Ground state of a quantum graph with one independent loop and five Dirichlet ends

The wires are AB, BE, DF, EG, FK, GJ, JL, JM, DO, FO, HO, HO of length 1; AD, BC, EH, GI, JK, KN, AO of length 3. On each, the Hamiltonian is −d²/dx². At an end marked O, ψ = 0. At the vertices A to N, ψ is continuous and its outgoing slopes add up to zero. Bound the lowest level λ₁.

Bounds are rounded outwards (lower ones down, upper ones up), and the tabulated energies are rounded up. Gaps come from the printed bounds.

The total length is 33, and cutting BC, GI, JL, JM or KN would isolate a part from O, so rearrangement onto an interval with one free end gives λ₁ ≥ π²/4356 ≥ 0.00226.

The torsion function w solves −w″ = 1. Its vertex values, named after the vertices, obey Σ(own − neighbour's)/ℓ = Σℓ/2, summed over a vertex's wires, of lengths ℓ:

10A − 6B − 2D = 21
−6A + 14B − 2C − 6E = 15
−2B + 2C = 9
−2A + 14D − 6F = 15
−6B + 14E − 6G − 2H = 15
−2D + 6F − 2K = 3
−6E + 14G − 2I − 6J = 15
−2E + 14H = 15
−2G + 2I = 9
−3G + 10J − K − 3L − 3M = 9
−6F − 2J + 10K − 2N = 21
−2J + 2L = 1
−2J + 2M = 1
−2K + 2N = 9

So (A, B, C, D, E, F, G, H, I, J, K, L, M, N) = (2574, 3366, 4077, 1113, 3526, 1344, 4242, 673, 4953, 4326, 2682, 4405, 4405, 3393)/158.

wire | ℓ | w, with x from the first end | maximum | ∫w | ∫w²
AB | 1 | 1287/79 + 871x/158 − x²/2 | 21.30 at B | 18.88 | 358.6
AD | 3 | 1287/79 − 125x/79 − x²/2 | 16.29 at A | 37.25 | 484.3
BC | 3 | 1683/79 + 3x − x²/2 | 25.80 at C | 72.91 | 1777.4
BE | 1 | 1683/79 + 239x/158 − x²/2 | 22.32 at E | 21.89 | 479.4
DF | 1 | 1113/158 + 155x/79 − x²/2 | 8.506 at F | 7.86 | 61.9
EG | 1 | 1763/79 + 795x/158 − x²/2 | 26.85 at G | 24.67 | 610.1
EH | 3 | 1763/79 − 357x/79 − x²/2 | 22.32 at E | 42.11 | 673.0
FK | 1 | 672/79 + 1417x/158 − x²/2 | 16.97 at K | 12.82 | 170.4
GI | 3 | 2121/79 + 3x − x²/2 | 31.35 at I | 89.54 | 2678.1
GJ | 1 | 2121/79 + 163x/158 − x²/2 | 27.38 at J | 27.20 | 739.7
JK | 3 | 2163/79 − 311x/158 − x²/2 | 27.38 at J | 68.78 | 1604.4
JL | 1 | 2163/79 + x − x²/2 | 27.88 at L | 27.71 | 768.0
JM | 1 | 2163/79 + x − x²/2 | 27.88 at M | 27.71 | 768.0
KN | 3 | 1341/79 + 3x − x²/2 | 21.47 at N | 59.92 | 1202.4
AO | 3 | 1287/79 − 621x/158 − x²/2 | 16.29 at A | 26.69 | 304.1
DO | 1 | 1113/158 − 517x/79 − x²/2 | 7.044 at D | 3.61 | 17.1
FO | 1 | 672/79 − 1265x/158 − x²/2 | 8.506 at F | 4.34 | 24.8
HO | 1 | 673/158 − 297x/79 − x²/2 | 4.259 at H | 2.21 | 6.4
HO | 1 | 673/158 − 297x/79 − x²/2 | 4.259 at H | 2.21 | 6.4

For a positive function, the least value of −w″/w is a lower bound (Barta), so λ₁ ≥ 1/max w ≥ 0.03189. As a trial state, w gives λ₁ ≤ ∫w/∫w² ≈ 578.3/12735, at most 0.04542.

Grounding one more vertex (ψ = 0 there) gives a lowest level of at most λ₂. The new torsion function peaks at 23.53 for A, 18.46 for B, 26.16 for C, 29 for D, 15.26 for E, 27.69 for F, 13.15 for G, 29.72 for H, 20.02 for I, 16.02 for J, 23.94 for K, 19.03 for L, 19.03 for M and 28.44 for N. With G grounded it has A = 36324/4499, B = 38364/4499, C = 117219/8998, D = 3507/818, E = 22408/4499, F = 21651/4499, H = 16043/8998, I = 9/2, J = 23226/4499, K = 38916/4499, L = 50951/8998, M = 50951/8998, N = 118323/8998 and peaks at N, so Barta gives λ₂ ≥ 0.0760.

The energy of w is 578.3/12735 ≈ 0.04541, and its variance is 33/12735 − 0.04541² ≈ 0.000529. Temple's bound is 0.04541 − 0.000529/(0.076 − 0.04541), so λ₁ ≥ 0.02811, no better than Barta's 0.03189. Each further step solves −v″ = w and replaces w by v. The table gives its energy and variance, and Temple's bound both with λ₂ ≥ 0.076 and with λ₂ ≥ 0.123, which an exact count of levels proves.

step | upper | variance | lower, with 0.076 | with 0.123 | smaller gap/upper | time so far
1 | 0.045414 | 0.000529 | 0.02811 | 0.03859 | 15% | <1 ms
2 | 0.044297 | 7.28×10⁻⁶ | 0.044067 | 0.044204 | 0.21% | 3 ms
3 | 0.0442505 | 4.2×10⁻⁷ | 0.0442372 | 0.0442451 | 0.012% | 6 ms
4 | 0.044247149 | 3.143×10⁻⁸ | 0.04424615 | 0.04424674 | 0.00092% | 10 ms